Relaxation rate of a birth–death process with saturating self-activation

A count n = 0, 1, 2, … rises by one at rate b(n) = 3 + 16n/(n + 2) (inflow + saturating self-activation) and falls by one at rate d(n) = 0.1n(n − 1)(n − 2) + 2 min(n, 5) (three-body loss + service). Bound the generator's gap Δ, with no cut-off on n.

Bounds are rounded outwards (lower ones down, upper ones up), and the constant B in Hardy's inequality is rounded up. Percentages come from the printed bounds.

For any observable f, the differences f(n+1) − f(n) decay under a tridiagonal matrix whose row n is −d(n), a(n) = b(n) + d(n+1), −b(n+1). Constants drop out, so its lowest level is Δ. A positive trial vector with successive ratios v(n) gives Chen's Barta-type bound Δ ≥ inf κ(n), κ = a(n) − d(n)/v(n−1) − b(n+1)v(n).
With v = 1, κ = (3n⁴ + 12n³ + 3n² − 18n − 320)/[10(n + 2)(n + 3)] for n ≥ 5, and runs −10/3, −2/3, 1, 41/15, 4.84, 38/7, …. Its least value is at n = 0, and gives no bound.

From π(n+1)/π(n) = b(n)/d(n+1), the equilibrium π runs 0.035, 0.052, 0.109, 0.182, 0.221, 0.189, 0.124, 0.060, 0.021, 0.0055, …, with median 4. Hardy's inequality gives Δ ≥ 1/(4B), where B is the largest product of a tail's probability and the resistance Σ1/(πb) between it and the median. From the unrounded π, the largest on each side are 0.03499 × 13.08 for n ≤ 0 and 0.2116 × 0.6989 for n ≥ 6. So Δ ≥ 1/(4 × 0.458) ≥ 0.545.

To force κ ≥ x, take p(n) = b(n+1)v(n) from the pivots p(n) = a(n) − x − b(n)d(n)/p(n−1):
n | b | d | a | p at x = 2.01, rounded down | at 2.02, up
0 | 3 | 0 | 5 | 2.99 | 2.98
1 | 25/3 | 2 | 37/3 | 4.74 | 4.73
2 | 11 | 4 | 17.6 | 6.3 | 6.28
3 | 12.6 | 6.6 | 23 | 7.79 | 7.74
4 | 41/3 | 10.4 | 89/3 | 9.41 | 9.29
5 | 101/7 | 16 | 255/7 | 9.88 | 9.56
6 | 15 | 22 | 46 | 10.5 | 9.47
7 | 139/9 | 31 | 2657/45 | 11.4 | 6.47
8 | 15.8 | 43.6 | 76.2 | 13.7 | −32.2
9 | 177/11 | 60.4 | 1079/11 | 25.1 | –
10 | 49/3 | 82 | 376/3 | – | –
As p(9) ≥ b(10), continue with v = 1. Then κ(10 + j) − 2.01 ≥ (30j⁴ + 1320j³ + 21429j² + 151395j + 386644)/[100(j + 12)(j + 13)] ≥ 0, so Δ ≥ 2.01. The pivot −32.2 shows that a finite block has a level at or below 2.02, so Δ ≤ 2.02.

The same two tests, with x optimized:
pivots kept | tail v | Δ ≥ | Δ ≤ | width over the best upper bound | seconds
2 | 1 | none | 3.18 | – | 0.1
3 | 1 | 0.0578 | 2.57 | 125% | 0.1
5 | 1 | 1.75 | 2.15 | 20% | 0.1
7 | 1 | 1.993 | 2.035 | 2.1% | 0.1
9 | 1 | 2.01347 | 2.0153 | 0.091% | 0.1
10 | 1 | 2.01401 | 2.01427 | 0.013% | 0.1
12 | 1 | 2.01408 | 2.01410 | <0.001% | 0.1

So 2.01408 ≤ Δ ≤ 2.01410, a width of under 0.001% of the upper bound. Hardy reaches 27% of that bound. The test function n has ⟨b⟩/Var n ≈ 13.0/3.40, about 1.90 times that bound (uncertified).